Temple's bound for HeH₁₂¹³⁺ as a centred hexagonal antiprism

Nucleus 1 (charge 2) is at (0,0,0); nuclei 2–7 (charge 1) are at height z = 2.5, 2.5 from the z axis, at azimuths 0°, 60°, …, 300°; nuclei 8–13 (charge 1) are at height z = −2.5, 2.5 from the z axis, at azimuths 30°, 90°, …, 330°. They are held fixed. An electron in ℝ³, at distances r₁, …, r₁₃ from them, has H = −½Δ − 2/r₁ − 1/r₂ − … − 1/r₁₃ in atomic units. We enclose its ground energy E from a trial function's mean ⟨H⟩ and variance σ².

Bounds are rounded outwards (lower ones down, upper ones up), and gaps come from the printed numbers. Each basis's ⟨H⟩ and Eckart's numerator are rounded up, and ρ and Eckart's denominator down.

The point group D₆d makes the sites within {2–13} equivalent. The distances, which the sums use unrounded, are
site | to 1 | to 2–13 | others' charge/distance, summed | ⟨H⟩ in its 1s orbital
1 | – | 3.54 (×12) | 3.39 | −5.39
2 | 3.54 | 2.5 (×2), 4.33 (×2), 5, 5.16 (×2), 6.12 (×2), 6.95 (×2) | 3.03 | −3.51

The ground state has no node, so the group leaves it unchanged, and all trial functions below are invariant too. If ρ is at most the next level of that symmetry, then ⟨(H−E)(H−ρ)⟩ ≥ 0, so E ≥ ⟨H⟩ − σ²/(ρ − ⟨H⟩) once ⟨H⟩ < ρ. Birman–Schwinger with N Sturmian shells on each of the 13 sites and a bounded tail certifies these floors under the first three such levels:
N | lowest | second | third | time
2 | −18.1 | −14.3 | −12.6 | 10 ms
4 | −9.69 | −6.50 | −5.80 | 10 ms
6 | −6.92 | −4.52 | −4.24 | 20 ms
8 | −5.90 | −4.12 | −3.66 | 40 ms
12 | −5.51 | −4.00 | −3.39 | 0.2 s
19 | −5.423 | −3.967 | −3.357 | 4.3 s
So take ρ = −3.97.

As a first trial function u, add up
3e^(−0.4r₁²) + 10e^(−2r₁²) + 7e^(−12r₁²).
With T = −½Δ and V = T − H, normalized u has ⟨T⟩ = 1.85, ⟨V⟩ = 7.22, ‖Tu‖² = 12.53, 2⟨Tu,Vu⟩ = 45.69 and ⟨V²⟩ = 65.42. So ⟨H⟩ is in [−5.38, −5.37] and σ² = ‖Hu‖² − ⟨H⟩² ≈ 12.53 − 45.69 + 65.42 − 28.85, from unrounded integrals, is at most 3.41, which gives E ≥ −5.38 − 3.41/1.4 ≥ −7.82.

Now give each site Gaussians with exponents 0.1×2.5ʲ, j = 0–31 for s, 1–10 for p, 1–6 for d and 2–4 for f, and keep their combinations of that symmetry; the interval integrals take 23 s. Temple uses the Ritz vector, and Lehmann's bound is Temple's maximized over the basis, which grows in j or in angular momentum, whichever gives the smaller σ². The split is the percentage of σ² within 0.06 of a site, from 0.06 to 0.6, and beyond 0.6 (uncertified).
basis | size | ⟨H⟩ | σ² ≤ | split | Temple | Lehmann | its gap/(−E)
s, j≤3 | 8 | −5.223 | 4.08 | 40/53/7 | −8.48 | −6.17 | 18%
s, j≤6 | 14 | −5.389 | 2.88 | 88/12/<1 | −7.42 | −5.99 | 11%
s, j≤10 | 22 | −5.394 | 0.572 | 99/1/<1 | −5.80 | −5.65 | 4.7%
s, j≤15 | 32 | −5.3942 | 0.0610 | 98/<1/2 | −5.438 | −5.435 | 0.76%
s, j≤20 | 42 | −5.39420 | 0.00757 | 80/1/19 | −5.3996 | −5.3994 | 0.096%
s, j≤25 | 52 | −5.39420 | 0.00212 | 29/3/68 | −5.3957 | −5.3956 | 0.026%
s, j≤31 | 64 | −5.394205 | 0.00154 | 4/3/93 | −5.39529 | −5.39512 | 0.017%
sp, j≤31 | 84 | −5.394369 | 0.00130 | 4/4/92 | −5.39529 | −5.39509 | 0.013%
spd, j≤31 | 108 | −5.3947081 | 0.000136 | 32/8/60 | −5.394804 | −5.394795 | 0.0016%
spdf, j≤31 | 120 | −5.3947137 | 0.000107 | 43/12/45 | −5.394789 | −5.394779 | 0.0012%
In the last row Temple's bound is 0.000107/1.42 ≈ 7.5×10⁻⁵ under ⟨H⟩, and beats the Sturmian floor −5.423.

Raising the top exponent from 954 to 93132 divides σ² by 9.4 and lifts Temple's bound by 0.36, while the unrounded ⟨H⟩ moves by 2×10⁻⁵. A missing cusp costs variance in proportion to (charge × ψ)² at the site. The best ψ has |ψ| = 1.6 at {1} and |ψ| = 0.0033 at {2–13}, which, counting every site, predicts shares of 100% and <1%; within 0.06 of the sites, the row s, j≤10 has 100% and <1%. In the row s, j≤3, Lehmann's vector cuts Temple's error, measured from −5.3947137, 4.0-fold although only 35% of it is the wanted state; 56% is the last row's second Ritz state, at −3.96.

Leaving out some of the 120 functions moves the two unrounded bounds as follows:
left out | ⟨H⟩ rises by | Lehmann falls by
j>10 | 2.3×10⁻⁵ | 0.10
exponents up to 0.25 | 0.00078 | 0.00046
p | 1.6×10⁻⁵ | 1.9×10⁻⁵
d | 0.00027 | 0.00027
f | 5.7×10⁻⁶ | 1.7×10⁻⁵
those on {1} | 0.99 | 0.22
those on {2–13} | 8.7×10⁻⁵ | 9.2×10⁻⁵

The second level's floor from N = 4, −6.50, is under E itself and can't serve as ρ. With ρ = −4.52 from N = 6, Temple's last gap would be 0.00012 in place of 7.5×10⁻⁵. Lehmann's method with two levels under ρ = −3.36 gives E ≥ −5.394759. Its floor for the second level of this symmetry, with the second Ritz value, puts that level in [−3.96015, −3.95974], which is [1.43456, 1.43502] above E. By Eckart's inequality, at most (⟨H⟩ − E)/(ρ − E) ≤ 4.6×10⁻⁵/1.42 ≤ 3.3×10⁻⁵ of the last Ritz vector's squared norm lies outside the true state. Altogether −5.394759 ≤ E ≤ −5.3947137.